The mixture A₆B in a one-dimensional trap, with contact forces

Six bosons A of mass 1 and one particle B of mass 2 move in ℝ, each with p²/2m + ½mx² (ħ = ω = 1). A pair at distance r has V = 0.1δ(r) for AA and V = −0.2δ(r) for AB. E is the ground-state energy.

Bounds, including those on the pairs' levels, are rounded outwards (lower ones down, upper ones up). The gap and percentages come from the printed numbers.

The total mass is 6 + 2 = 8. Post's identity makes H − 1/2 a sum of pair terms ½wp² + ½kr² + V, with k = mm′/8 and w = (m + m′)²/(8mm′). For gδ(r) the lowest level is η√(wk), where 2Γ(¾ − η/2)/Γ(¼ − η/2) = −γ and γ = g/(w³k)^¼.
pair | number | k | w | √(wk) | γ | η | level ≥
AA | 15 | 1/8 | 1/2 | 0.2500 | 0.2828 | 0.6431 | 0.1607
AB | 6 | 1/4 | 9/16 | 0.3750 | −0.43546 | 0.2078 | 0.0779
So E ≥ 0.5 + 15 × 0.1607 + 6 × 0.0779 = 3.3779.

The internal kinetic energy of A₆ can be reshared, since any normalized mix of pᵢ − P/N, pⱼ − P′/N′ and two species' relative momentum is conjugate to r, with P and P′ their total momenta. A share s from N bosons of total mass M gives like pairs w = 4s/M, and n unlike pairs √w = Σ√(s(N − 1)²/Mn) + √((M + M′)²/8MM′n). A gives 0.58 (was 3/4) to AA and 0.42 (was 1/4) to AB (9 ms to optimize).
pair | w, rounded down | √(wk) | γ | η | level ≥
AA | 0.58 × 2/3 ≥ 0.38666 | 0.2198 | 0.3430 | 0.6697 | 0.1472
AB | [√(0.42 × 25/36) + √(1/9)]² ≥ 0.76281 | 0.4367 | −0.3465 | 0.2756 | 0.1203
Now E ≥ 0.5 + 15 × 0.1472 + 6 × 0.1203 = 3.4298.

From above take exp(−½Σar²), with a = 0.11 for AA and 0.31 for AB. A pair has ⟨r²⟩ = (1/2)R and ⟨δ⟩ = 1/√(πR), where R is its resistance in a network of conductances a. Modes within A have stiffness 6 × 0.11 + 1 × 0.31 = 0.97. Energies are rounded up.
pair | R | (1/4)a(1/m + 1/m′) | (1/4)kR | ⟨V⟩ | all such pairs
AA | 2/0.97 ≈ 2.0619 | 0.05500 | 0.06444 | 0.03930 | 2.38110
AB | (5/6)/0.97 + 1/1.860 ≈ 1.3967 | 0.11625 | 0.08730 | −0.09547 | 0.64848
With the centre of mass, E ≤ 3.5296.

So 3.4298 ≤ E ≤ 3.5296. The gap 0.0998 is 8.6% of the trial state's Σ|⟨V⟩| = 1.16, and resharing closed 34% of Post's. Gaussians of the unrounded widths overshoot the reshared levels by totals of 0.0513 for AA and 0.0484 for AB, leaving 0.0001 for the trial state's extra kinetic energy and rounding. Whether E is above the free 3.5 stays open.

Changing only AB gives:
V for AB | A's share to AB | Post | reshared | upper
0.2δ(r) | 0.25 | 4.503 | 4.503 | 4.601
−0.1δ(r) | 0.35 | 3.733 | 3.750 | 3.811
−0.4δ(r) | 0.56 | 2.467 | 2.705 | 2.941